# Finding the square that refutes an approximate density matrix: 6 electrons in 5 orbitals of MgN⁺ at 2.55 Å

MgN⁺, with its nuclei 2.55 Å apart along z. We keep 6 electrons in 5 localized ROHF/cc-pVTZ orbitals of the triplet, and freeze the other 12. Filled in the mean field: 1 = s(N), 2 = σ(Mg–N). Half filled: 3 = px(N), 4 = py(N). Empty: 5 = σ*(Mg–N).

H = Σ h_pq E_pq + ½ Σ (pq|rs) (E_pq E_rs − δ_qr E_ps), where E_pq = a†_p↑ a_q↑ + a†_p↓ a_q↓. It is defined by these rounded integrals, in units of 10 millihartree, with h_pq = h_qp and (pq|rs) = (qp|rs) = (rs|pq). Any others are zero.
h11 = −379, h22 = −270, h33 = −336, h44 = −336, h55 = −241, h12 = −25, h25 = 84
(11|11) = 70, (11|22) = 44, (11|33) = 66, (11|44) = 66, (11|55) = 43, (22|22) = 43, (22|33) = 45, (22|44) = 45, (22|55) = 39, (33|33) = 70, (33|44) = 63, (33|55) = 43, (44|44) = 70, (44|55) = 43, (55|55) = 37
(12|12) = 6, (13|13) = 13, (14|14) = 13, (15|15) = 6, (23|23) = 2, (24|24) = 2, (25|25) = 13, (34|34) = 4, (35|35) = 2, (45|45) = 2
(11|15) = 4, (11|25) = −21, (22|12) = 5, (22|15) = −3, (22|25) = −10, (33|12) = 3, (33|25) = −20, (44|12) = 3, (44|25) = −20, (55|12) = 3, (55|15) = −2, (55|25) = −10
(12|15) = −6, (12|25) = −2, (13|23) = 2, (13|35) = −1, (14|24) = 2, (14|45) = −1, (23|35) = −2, (24|45) = −2

Proved bounds are rounded outwards. Means, estimates and other approximate numbers below are rounded one at a time, so a list of them can miss its exact total in the last digit, and one that shows as zero may just be small.

Several common approximations to the lowest energy E of 6 electrons aren't the energy of any state, so they can fall below E. When one does, its one- and two-electron density matrices must give a negative mean to some operator that is really nonnegative. The aim is to find a simple one, a square |A|² = A†A, since the same squares are what a rigorous lower bound would need.

## A trial state

H is small enough to diagonalize numerically, so we use the ground state and its energy to choose a short trial state, allowing up to six configurations and 20 determinants in all. For an upper bound, mix these configurations, where |22↑↑0⟩ means a†_1↑ a†_1↓ a†_2↑ a†_2↓ a†_3↑ a†_4↑ acting on the vacuum, and so on:
φ1 = |22↑↑0⟩
φ2 = |20↑↑2⟩
φ3 = |2↑↑↑↓⟩ − |2↑↑↓↑⟩ − |2↑↓↑↑⟩ + |2↓↑↑↑⟩
φ4 = |↑↓↑↑2⟩ − |↓↑↑↑2⟩
φ5 = 2|↑2↑↑↓⟩ − |↑2↑↓↑⟩ − |↑2↓↑↑⟩
φ6 = |02↑↑2⟩
The determinant |22↑↑0⟩ has the energy −2·379 − 2·270 − 336 − 336 + 70 + 43 + 4·44 + 2·66 + 2·66 + 2·45 + 2·45 + 63 − 2·6 − 13 − 13 − 2 − 2 − 4 = −1220. By the Slater–Condon rules, the lower triangle of ⟨φi|H + 1220|φj⟩ is
φ1: 0
φ2: 13, 40
φ3: −8, 8, 40
φ4: 0, −30, −4, 166
φ5: −2, 4, 52, −42, 314
φ6: 6, 6, 0, −20, −6, 139
Take ψ = 50 φ1 − 17 φ2 + 9 φ3 − 3 φ4 − φ5 − 2 φ6. Then ⟨ψ|H + 1220|ψ⟩ = −19336 and ⟨ψ|ψ⟩ = 3141, so E ≤ −1220 − 19336/3141 ≤ −1226.15.

## Three approximations

For each excited configuration φk, let v be its matrix element with φ1, d its diagonal element in the matrix above, and s = ⟨φk|φk⟩. Second-order (Epstein–Nesbet) perturbation theory gives it the amplitude −v/d and lowers the energy by v²/d. Treating the excitations as independent solves each 2 × 2 problem with φ1 exactly, which lowers the energy by √((d/2s)² + v²/s) − d/2s. The coupled electron pair approximation CEPA(0) keeps the couplings between the excitations, and solves Σ_l K_kl t_l = −v_k, with K the excited configurations' block of the matrix above. Each excitation then lowers the energy by −v t. We confine all three methods to these configurations, which we picked from the single and double excitations of φ1 in the ground state.

| configuration | v | d | s | second order | independent | CEPA(0) t | −v t |
| --- | --- | --- | --- | --- | --- | --- | --- |
| φ2 | 13 | 40 | 1 | 4.225 | 3.854 | −0.455496 | 5.921 |
| φ3 | −8 | 40 | 4 | 1.600 | 1.403 | 0.3609 | 2.887 |
| φ4 | 0 | 166 | 2 | 0.000 | 0.000 | −0.094 | 0.000 |
| φ5 | −2 | 314 | 6 | 0.013 | 0.013 | −0.061 | −0.122 |
| φ6 | 6 | 139 | 1 | 0.259 | 0.259 | −0.0396 | 0.238 |

The energies are about −1226.10 from second-order perturbation theory, −1225.53 from independent excitations and −1228.92 from CEPA(0). Diagonalizing gives E ≈ −1226.18 (computed, not proved), so one of them is too low. Consider CEPA(0).

## Its density matrices

The linear equations make ⟨u|H − E₁|u⟩ stationary, for u = φ1 + Σ t φ and E₁ the energy of φ1, and its value is then Σ v t. So the method's energy is Σ w ⟨u|H|u⟩ for these unnormalized vectors u and weights w, with the amplitudes rounded:
u1 = φ1 − 0.455 φ2 + 0.361 φ3 − 0.094 φ4 − 0.061 φ5 − 0.04 φ6, with w = 1
u2 = φ1, with w = −0.769907
The last weight makes Σ w ⟨u|u⟩ = 1. With these rounded amplitudes, taking the means of all one- and two-electron operators by the same rule gives the energy −1228.92 and the occupations (1.957, 1.047, 1.000, 1.000, 0.996), after rounding. Only φ1 has a negative weight. So a square can be negative only if it is smaller on u1 than on φ1, for their lengths.

## The search

Let P_pp = a_p↓ a_p↑ and P_pq = a_q↓ a_p↑ + a_p↓ a_q↑ remove singlet pairs, let R_pq = (√2 a_q↑ a_p↑, a_q↓ a_p↑ + a_q↑ a_p↓, √2 a_q↓ a_p↓) remove a triplet pair, and let S_pq = ½ a_p† σ a_q, with σ the Pauli matrices. Write P12 for P_pq with p = 1 and q = 2, and so on, and sum a vector's square over its components. Squares of the P and R make up the D condition, those of their adjoints the Q condition, and those of the E and S the G condition. In each of the six types P, R, P†, R†, E and S, start from an operator A that annihilates φ1, and an operator B that takes φ1, or another configuration, to the same place as A takes an excited configuration. The mean of |A + cB|² is least at c = −⟨A†B⟩/⟨B†B⟩, where it is ⟨A†A⟩ − ⟨A†B⟩²/⟨B†B⟩. To find such pairs, compute these means for every A that annihilates φ1 and every B of its type that doesn't, apart from the E_pp and S_pp.

Of the 53 pairs with |⟨A†B⟩| > 0.02 and ⟨B†B⟩ > 0.1, the table has the eight with the largest ⟨A†B⟩²/⟨B†B⟩, taking at most two of each type.

| A | B | ⟨A†A⟩ | ⟨A†B⟩ | ⟨B†B⟩ | least mean |
| --- | --- | --- | --- | --- | --- |
| P35 | P23 | 0.78107 | 1.05624 | 0.78414 | −0.6417 |
| P45 | P24 | 0.78107 | 1.05624 | 0.78414 | −0.6417 |
| P23† | P35† | 0.7371 | 1.0677 | 0.7849 | −0.7153 |
| P24† | P45† | 0.7371 | 1.0677 | 0.7849 | −0.7153 |
| R23† | R35† | 1.1689 | 1.0448 | 1.2227 | 0.2761 |
| R24† | R45† | 1.1689 | 1.0448 | 1.2227 | 0.2761 |
| E23 | E53 | 0.7371 | 1.0677 | 0.7849 | −0.7153 |
| E25 | E52 | 0.43172 | −0.91000 | 0.48251 | −1.2845 |

An operator can take part in several excitations, and then it needs a partner for each. So in each type, take up to ten operators from the leading pairs, and try every set of two to four of them that has an A and a B and is connected by means above 0.02 in size. The best set is the one whose matrix of means ⟨X†Y⟩ has the lowest eigenvalue, after a penalty for each extra operator. Of the 47 sets tried, the best in each type has only two operators.

## A negative square

Among the best sets of each type, the most negative eigenvalue is about −0.4532, and comes from moving an electron. Rounding its eigenvector gives the square
|E25 + 0.97 E52|²
Its matrix elements ⟨u|·|u⟩ in u1 and u2 are about 0.56913 and 1.88180. With their weights these add up to about −0.87968, and exact arithmetic confirms that the sum is negative. In ψ, which is a real state, the same square has the mean 0.63933.

## Result

So it is proved that no state, pure or mixed, has these density matrices: they break the G condition. The lowest eigenvalues of the whole D, Q and G matrices, in these operators, are about −0.3197, −0.3099 and −0.4962. Imposing all three conditions and minimizing gives a lower bound of about −1226.74 (computed, not proved), which rules out the approximate energy too, by 2.18.

# The same method for one C–C σ bond and one C–O π bond of the molecule O=C1CNC1

The molecule C₃H₅NO (SMILES O=C1CNC1, with its heavy atoms numbered from the left). Bond lengths in Å: O–C2 1.19; C2–C5 1.51. We keep 4 electrons in 4 localized RHF/6-31G orbitals, and freeze the other 34. Filled in the mean field: 1 = σ(C2–C5), 2 = π(O–C2). Empty: 3 = π*(O–C2), 4 = σ*(C2–C5).

H = Σ h_pq E_pq + ½ Σ (pq|rs) (E_pq E_rs − δ_qr E_ps), where E_pq = a†_p↑ a_q↑ + a†_p↓ a_q↓. It is defined by these rounded integrals, in units of 10 millihartree, with h_pq = h_qp and (pq|rs) = (qp|rs) = (rs|pq). Any others are zero.
h11 = −218, h22 = −180, h33 = −151, h44 = −123, h14 = −16, h23 = 8
(11|11) = 70, (11|22) = 35, (11|33) = 44, (11|44) = 63, (22|22) = 58, (22|33) = 53, (22|44) = 36, (33|33) = 57, (33|44) = 45, (44|44) = 61
(12|12) = 1, (13|13) = 3, (14|14) = 15, (23|23) = 16, (24|24) = 1, (34|34) = 3
(11|14) = 2, (11|23) = −10, (22|14) = 8, (22|23) = 10, (33|14) = 11, (33|23) = −1, (44|14) = 1, (44|23) = −8
(12|13) = −2, (12|24) = 1, (12|34) = −2, (13|24) = −1, (13|34) = 2, (14|23) = −3, (24|34) = −1

Several common approximations to the lowest energy E of 4 electrons aren't the energy of any state, so they can fall below E.

## A trial state

H is small enough to diagonalize numerically, so we use the ground state and its energy to choose a short trial state, allowing up to six configurations and 20 determinants in all. For an upper bound, mix these configurations, where |2↑↓0⟩ means a†_1↑ a†_1↓ a†_2↑ a†_3↓ acting on the vacuum, and so on:
φ1 = |2200⟩
φ2 = |2020⟩
φ3 = |0202⟩
φ4 = |↑↑↓↓⟩ − 2|↑↓↑↓⟩ + |↑↓↓↑⟩ + |↓↑↑↓⟩ − 2|↓↑↓↑⟩ + |↓↓↑↑⟩
φ5 = |2↑↓0⟩ − |2↓↑0⟩
φ6 = |0220⟩
The determinant |2200⟩ has the energy −2·218 − 2·180 + 70 + 58 + 4·35 − 2·1 = −530. By the Slater–Condon rules, the lower triangle of ⟨φi|H + 530|φj⟩ is
φ1: 0
φ2: 16, 89
φ3: 15, 0, 185
φ4: −18, −6, −6, 1770
φ5: 0, −22, 0, 24, 112
φ6: 3, 1, 3, 12, 4, 163
Take ψ = 100 φ1 − 18 φ2 − 8 φ3 + φ4 − 3 φ5 − 2 φ6. Then ⟨ψ|H + 530|ψ⟩ = −44334 and ⟨ψ|ψ⟩ = 10422, so E ≤ −530 − 44334/10422 ≤ −534.25.

## Three approximations

| configuration | v | d | s | second order | independent | CEPA(0) t | −v t |
| --- | --- | --- | --- | --- | --- | --- | --- |
| φ2 | 16 | 89 | 1 | 2.876 | 2.789 | −0.1885 | 3.016 |
| φ3 | 15 | 185 | 1 | 1.216 | 1.208 | −0.0805 | 1.208 |
| φ4 | −18 | 1770 | 12 | 0.183 | 0.183 | 0.0099 | 0.178 |
| φ5 | 0 | 112 | 2 | 0.000 | 0.000 | −0.039 | 0.000 |
| φ6 | 3 | 163 | 1 | 0.055 | 0.055 | −0.0155 | 0.047 |

The energies are about −534.33 from second-order perturbation theory, −534.24 from independent excitations and −534.45 from CEPA(0). Diagonalizing gives E ≈ −534.38 (computed, not proved), so one of them is too low. Consider CEPA(0).

## Its density matrices

The linear equations make ⟨u|H − E₁|u⟩ stationary, for u = φ1 + Σ t φ and E₁ the energy of φ1, and its value is then Σ v t. So the method's energy is Σ w ⟨u|H|u⟩ for these unnormalized vectors u and weights w, with the amplitudes rounded:
u1 = φ1 − 0.188 φ2 − 0.081 φ3 + 0.01 φ4 − 0.039 φ5 − 0.016 φ6, with w = 1
u2 = φ1, with w = −0.046403
With these rounded amplitudes, taking the means of all one- and two-electron operators by the same rule gives the energy −534.45 and the occupations (1.985, 1.925, 0.075, 0.014), after rounding. Only φ1 has a negative weight. So a square can be negative only if it is smaller on u1 than on φ1, for their lengths.

## The search

Of the 28 pairs with |⟨A†B⟩| > 0.02 and ⟨B†B⟩ > 0.1, the table has the eight with the largest ⟨A†B⟩²/⟨B†B⟩, taking at most two of each type.

| A | B | ⟨A†A⟩ | ⟨A†B⟩ | ⟨B†B⟩ | least mean |
| --- | --- | --- | --- | --- | --- |
| P33 | P22 | 0.0356 | −0.1880 | 0.9604 | −0.0012 |
| P44 | P11 | 0.00656 | −0.08100 | 0.99198 | −0.0001 |
| P11† | P44† | 0.0068 | −0.0810 | 0.9922 | 0.0002 |
| P22† | P33† | 0.0353 | −0.1880 | 0.9602 | −0.0015 |
| E14 | E41 | 0.0149 | −0.1620 | 1.9858 | 0.0017 |
| E23 | E32 | 0.0786 | −0.3760 | 1.9282 | 0.0053 |
| S14 | S41 | 0.0100 | 0.1215 | 1.4881 | 0.0001 |
| S23 | S32 | 0.0532 | 0.2820 | 1.4404 | −0.0020 |

Of the 49 sets tried, here is the best in each type, unless it has only two operators, with the lower triangle of its matrix of means.

For moving an electron:
E14: 0.0149
E32: 0.0600, 1.9282
E41: −0.1620, −0.0161, 1.9858
Before rounding, its lowest eigenvalue is about −0.0001.

## A negative square

Among the best sets of each type, the most negative eigenvalue is about −0.0020, and comes from moving an electron with a spin matrix. Rounding its eigenvector gives the square
|S23 − 0.2 S32|²
Its matrix elements ⟨u|·|u⟩ in u1 and u2 are about 0.000766 and 0.060000. With their weights these add up to about −0.00202, and exact arithmetic confirms that the sum is negative. In ψ, which is a real state, the same square has the mean 0.00109.

## Result

So it is proved that no state, pure or mixed, has these density matrices: they break the G condition. The lowest eigenvalues of the whole D, Q and G matrices, in these operators, are about −0.0015, −0.0015 and −0.0029. Imposing all three conditions and minimizing gives a lower bound of about −534.53 (computed, not proved), which is 0.08 below the approximate energy. So these squares rule out the method's density matrices, but this bound doesn't rule out its energy.

# The same method for the π electrons of ozone

Ozone (O₃, SMILES O=[O+][O-], with its heavy atoms numbered from the left). Bond lengths in Å: O1–O2, O2–O3 1.24. We keep 4 electrons in 3 localized RHF/cc-pVDZ orbitals, and freeze the other 20. Filled in the mean field: 1 = π(O1–O2), 2 = π(O2–O3). Empty: 3 = π*(O1–O2–O3).

H = Σ h_pq E_pq + ½ Σ (pq|rs) (E_pq E_rs − δ_qr E_ps), where E_pq = a†_p↑ a_q↑ + a†_p↓ a_q↓. It is defined by these rounded integrals, in units of 5 millihartree, with h_pq = h_qp and (pq|rs) = (qp|rs) = (rs|pq). Any others are zero.
h11 = −387, h22 = −387, h33 = −338, h12 = −37, h13 = 16, h23 = 16
(11|11) = 119, (11|22) = 74, (11|33) = 100, (22|22) = 119, (22|33) = 100, (33|33) = 107
(12|12) = 10, (13|13) = 32, (23|23) = 32
(11|12) = 3, (11|13) = 16, (11|23) = −22, (22|12) = 3, (22|13) = −22, (22|23) = 16, (33|12) = 6, (33|13) = −7, (33|23) = −7
(12|13) = −12, (12|23) = −12, (13|23) = −3

Several common approximations to the lowest energy E of 4 electrons aren't the energy of any state, so they can fall below E.

## A trial state

H is small enough to diagonalize numerically, so we use the ground state and its energy to choose a short trial state, allowing up to six configurations and 20 determinants in all. For an upper bound, mix these configurations, where |↑↓2⟩ means a†_1↑ a†_2↓ a†_3↑ a†_3↓ acting on the vacuum, and so on:
φ1 = |220⟩
φ2 = |202⟩ + |022⟩
φ3 = |↑↓2⟩ − |↓↑2⟩
φ4 = |2↑↓⟩ − |2↓↑⟩ + |↑2↓⟩ − |↓2↑⟩
The determinant |220⟩ has the energy −2·387 − 2·387 + 119 + 119 + 4·74 − 2·10 = −1034. By the Slater–Condon rules, the lower triangle of ⟨φi|H + 1034|φj⟩ is
φ1: 0
φ2: 64, 312
φ3: 6, −76, 222
φ4: 0, −44, −108, 444
Take ψ = 50 φ1 − 11 φ2 − 5 φ3 − 2 φ4. Then ⟨ψ|H + 1034|ψ⟩ = −40778 and ⟨ψ|ψ⟩ = 2808, so E ≤ −1034 − 40778/2808 ≤ −1048.52.

## Three approximations

| configuration | v | d | s | second order | independent | CEPA(0) t | −v t |
| --- | --- | --- | --- | --- | --- | --- | --- |
| φ2 | 64 | 312 | 2 | 13.13 | 12.18 | −0.2476 | 15.85 |
| φ3 | 6 | 222 | 2 | 0.16 | 0.16 | −0.140 | 0.84 |
| φ4 | 0 | 444 | 4 | 0.00 | 0.00 | −0.059 | 0.00 |

The energies are about −1047.29 from second-order perturbation theory, −1046.34 from independent excitations and −1050.69 from CEPA(0). Diagonalizing gives E ≈ −1048.54 (computed, not proved), so one of them is too low. Consider CEPA(0).

## Its density matrices

The linear equations make ⟨u|H − E₁|u⟩ stationary, for u = φ1 + Σ t φ and E₁ the energy of φ1, and its value is then Σ v t. So the method's energy is Σ w ⟨u|H|u⟩ for these unnormalized vectors u and weights w, with the amplitudes rounded:
u1 = φ1 − 0.248 φ2 − 0.14 φ3 − 0.059 φ4, with w = 1
u2 = φ1, with w = −0.176132
With these rounded amplitudes, taking the means of all one- and two-electron operators by the same rule gives the energy −1050.69 and the occupations (1.831, 1.831, 0.338), after rounding. Only φ1 has a negative weight. So a square can be negative only if it is smaller on u1 than on φ1, for their lengths.

## The search

Of the 32 pairs with |⟨A†B⟩| > 0.02 and ⟨B†B⟩ > 0.1, the table has the eight with the largest ⟨A†B⟩²/⟨B†B⟩, taking at most two of each type.

| A | B | ⟨A†A⟩ | ⟨A†B⟩ | ⟨B†B⟩ | least mean |
| --- | --- | --- | --- | --- | --- |
| P33 | P11 | 0.1622 | −0.2480 | 0.8923 | 0.0933 |
| P33 | P22 | 0.1622 | −0.2480 | 0.8923 | 0.0933 |
| P11† | P33† | 0.0615 | −0.2480 | 0.8239 | −0.0131 |
| P12† | P33† | 0.0784 | 0.2800 | 0.8239 | −0.0168 |
| E13 | E31 | 0.1761 | −0.4960 | 1.6686 | 0.0287 |
| E23 | E32 | 0.1761 | −0.4960 | 1.6686 | 0.0287 |
| S13 | S31 | 0.121656 | 0.372000 | 1.241023 | 0.0101 |
| S23 | S32 | 0.121656 | 0.372000 | 1.241023 | 0.0101 |

Of the 146 sets tried, here is the best in each type, unless it has only two operators, with the lower triangle of its matrix of means.

For removing a singlet pair:
P33: 0.1622
P11: −0.2480, 0.8923
P22: −0.2480, 0.0615, 0.8923
P12: 0.2800, 0.0625, 0.0625, 1.7401
Before rounding, its lowest eigenvalue is about −0.0197.

For removing a triplet pair:
R13: 0.5075
R23: 0.3958, 0.5075
R12: −0.3158, 0.3158, 4.9850
Before rounding, its lowest eigenvalue is about 0.0712.

For adding a singlet pair:
P11†: 0.0615
P22†: 0.0615, 0.0615
P12†: −0.0694, −0.0694, 0.0784
P33†: −0.2480, −0.2480, 0.2800, 0.8239
Before rounding, its lowest eigenvalue is about −0.0335.

For moving an electron:
E13: 0.1761
E23: −0.1250, 0.1761
E31: −0.4960, 0.2800, 1.6686
E32: 0.2800, −0.4960, 0.0070, 1.6686
Before rounding, its lowest eigenvalue is about −0.0506.

For moving an electron with a spin matrix:
S13: 0.1217
S23: −0.1042, 0.1217
S31: 0.3720, −0.2100, 1.2410
S32: −0.2100, 0.3720, −0.0052, 1.2410
Before rounding, its lowest eigenvalue is about −0.0379.

## A negative square

Among the best sets of each type, the most negative eigenvalue is about −0.0506, and comes from moving an electron. Rounding its eigenvector gives the square
|E13 − E23 + 0.45 E31 − 0.45 E32|²
Its matrix elements ⟨u|·|u⟩ in u1 and u2 are about 0.02102 and 0.81000. With their weights these add up to about −0.12165, and exact arithmetic confirms that the sum is negative. In ψ, which is a real state, the same square has the mean 0.06249.

## Result

So it is proved that no state, pure or mixed, has these density matrices: they break the G condition. The lowest eigenvalues of the whole D, Q and G matrices, in these operators, are about −0.0214, −0.0370 and −0.0541. Imposing all three conditions and minimizing gives a lower bound of about −1048.54 (computed, not proved), which rules out the approximate energy too, by 2.15.

# The same method for two C–H σ bonds and two unpaired electrons of the triplet [CH]CCC with its C3–H9 bond stretched to 2.15 Å

The triplet C₄H₈ (SMILES [CH]CCC, with its heavy atoms numbered from the left), with its C3–H9 bond stretched from 1.09 to 2.15 Å. Bond lengths in Å: C2–H6 1.10. We keep 6 electrons in 6 localized ROHF/6-31G orbitals of the triplet, and freeze the other 26. Filled in the mean field: 1 = σ(C2–H6), 2 = σ(C3–H9). Half filled: 3 = sp(C1), 4 = p(C1). Empty: 5 = σ*(C3–H9), 6 = σ*(C2–H6). Only the repulsion integrals that round to at least 20 millihartree in size are kept, and the mean field of the others is included in h.

H = Σ h_pq E_pq + ½ Σ (pq|rs) (E_pq E_rs − δ_qr E_ps), where E_pq = a†_p↑ a_q↑ + a†_p↓ a_q↓. It is defined by these rounded integrals, in units of 5 millihartree, with h_pq = h_qp and (pq|rs) = (qp|rs) = (rs|pq). Any others are zero.
h11 = −454, h22 = −302, h33 = −358, h44 = −346, h55 = −274, h66 = −279, h12 = 7, h13 = −3, h15 = −1, h16 = −22, h25 = −22, h26 = 6, h36 = −4, h45 = 1, h56 = 7
(11|11) = 133, (11|22) = 38, (11|33) = 55, (11|44) = 54, (11|55) = 45, (11|66) = 125, (22|22) = 89, (22|33) = 33, (22|44) = 36, (22|55) = 88, (22|66) = 38, (33|33) = 119, (33|44) = 100, (33|55) = 35, (33|66) = 55, (44|44) = 109, (44|55) = 38, (44|66) = 53, (55|55) = 99, (55|66) = 44, (66|66) = 126
(16|16) = 31, (25|25) = 31, (34|34) = 8
(11|13) = −9, (11|15) = 9, (11|25) = 10, (11|26) = −5, (11|36) = 4, (11|56) = 4, (22|15) = −4, (22|16) = 5, (22|25) = −7, (22|26) = 4, (33|13) = 6, (33|16) = 5, (33|25) = 4, (33|36) = −6, (44|13) = 5, (44|16) = 7, (44|25) = 5, (44|36) = −4, (55|15) = −5, (55|16) = 6, (55|25) = 7, (66|13) = −8, (66|15) = 8, (66|25) = 9, (66|26) = −5, (66|36) = 4
(16|36) = −4

Several common approximations to the lowest energy E of 6 electrons aren't the energy of any state, so they can fall below E.

## A trial state

H is small enough to diagonalize numerically, so we use the ground state and its energy to choose a short trial state, allowing up to six configurations and 20 determinants in all. For an upper bound, mix these configurations, where |2↑↑↑↓0⟩ means a†_1↑ a†_1↓ a†_2↑ a†_3↑ a†_4↑ a†_5↓ acting on the vacuum, and so on:
φ1 = |22↑↑00⟩
φ2 = |20↑↑20⟩
φ3 = |02↑↑02⟩
φ4 = |2↑↑↑↓0⟩ − |2↓↑↑↑0⟩
φ5 = |20↑↑↑↓⟩ − |20↑↑↓↑⟩
φ6 = |↑20↑02⟩
The determinant |22↑↑00⟩ has the energy −2·454 − 2·302 − 358 − 346 + 133 + 89 + 4·38 + 2·55 + 2·54 + 2·33 + 2·36 + 100 − 8 = −1394. By the Slater–Condon rules, the lower triangle of ⟨φi|H + 1394|φj⟩ is
φ1: 0
φ2: 31, 102
φ3: 31, 0, 341
φ4: 0, 28, 0, 152
φ5: 0, 30, 0, −8, 412
φ6: 4, 0, −10, 0, 0, 326
Take ψ = 100 φ1 − 29 φ2 − 9 φ3 + 5 φ4 + 2 φ5 − φ6. Then ⟨ψ|H + 1394|ψ⟩ = −129163 and ⟨ψ|ψ⟩ = 10981, so E ≤ −1394 − 129163/10981 ≤ −1405.76.

## Three approximations

| configuration | v | d | s | second order | independent | CEPA(0) t | −v t |
| --- | --- | --- | --- | --- | --- | --- | --- |
| φ2 | 31 | 102 | 1 | 9.42 | 8.68 | −0.3283 | 10.18 |
| φ3 | 31 | 341 | 1 | 2.82 | 2.80 | −0.0914 | 2.83 |
| φ4 | 0 | 152 | 2 | 0.00 | 0.00 | 0.062 | 0.00 |
| φ5 | 0 | 412 | 2 | 0.00 | 0.00 | 0.025 | 0.00 |
| φ6 | 4 | 326 | 1 | 0.05 | 0.05 | −0.015 | 0.06 |

The energies are about −1406.29 from second-order perturbation theory, −1405.53 from independent excitations and −1407.07 from CEPA(0). Diagonalizing gives E ≈ −1406.17 (computed, not proved), so two of them are too low. Consider CEPA(0).

## Its density matrices

The linear equations make ⟨u|H − E₁|u⟩ stationary, for u = φ1 + Σ t φ and E₁ the energy of φ1, and its value is then Σ v t. So the method's energy is Σ w ⟨u|H|u⟩ for these unnormalized vectors u and weights w, with the amplitudes rounded:
u1 = φ1 − 0.328 φ2 − 0.091 φ3 + 0.062 φ4 + 0.025 φ5 − 0.015 φ6, with w = 1
u2 = φ1, with w = −0.125028
With these rounded amplitudes, taking the means of all one- and two-electron operators by the same rule gives the energy −1407.07 and the occupations (1.983, 1.775, 1.000, 1.000, 0.224, 0.018), after rounding. Only φ1 has a negative weight. So a square can be negative only if it is smaller on u1 than on φ1, for their lengths.

## The search

Of the 40 pairs with |⟨A†B⟩| > 0.02 and ⟨B†B⟩ > 0.1, the table has the eight with the largest ⟨A†B⟩²/⟨B†B⟩, taking at most two of each type.

| A | B | ⟨A†A⟩ | ⟨A†B⟩ | ⟨B†B⟩ | least mean |
| --- | --- | --- | --- | --- | --- |
| P25 | P22 | 0.0154 | 0.1240 | 0.8835 | −0.0020 |
| P55 | P22 | 0.1076 | −0.3280 | 0.8835 | −0.0142 |
| P22† | P55† | 0.10883 | −0.32800 | 0.88348 | −0.0129 |
| P25† | P55† | 0.0166 | −0.1240 | 0.8835 | −0.0008 |
| E16 | E61 | 0.0168 | −0.1820 | 1.9817 | 0.0001 |
| E25 | E52 | 0.23179 | −0.65600 | 1.78233 | −0.0097 |
| S16 | S61 | 0.0126 | 0.1365 | 1.4863 | 0.0001 |
| S25 | S52 | 0.16231 | 0.49200 | 1.32522 | −0.0203 |

Of the 47 sets tried, the best in each type has only two operators.

## A negative square

Among the best sets of each type, the most negative eigenvalue is about −0.0179, and comes from moving an electron with a spin matrix. Rounding its eigenvector gives the square
|S25 − 0.37 S52|²
Its matrix elements ⟨u|·|u⟩ in u1 and u2 are about 0.00533 and 0.20535. With their weights these add up to about −0.02034, and exact arithmetic confirms that the sum is negative. In ψ, which is a real state, the same square has the mean 0.01082.

## Result

So it is proved that no state, pure or mixed, has these density matrices: they break the G condition. The lowest eigenvalues of the whole D, Q and G matrices, in these operators, are about −0.0143, −0.0142 and −0.0270. Imposing all three conditions and minimizing gives a lower bound of about −1406.32 (computed, not proved), which rules out the approximate energy too, by 0.75.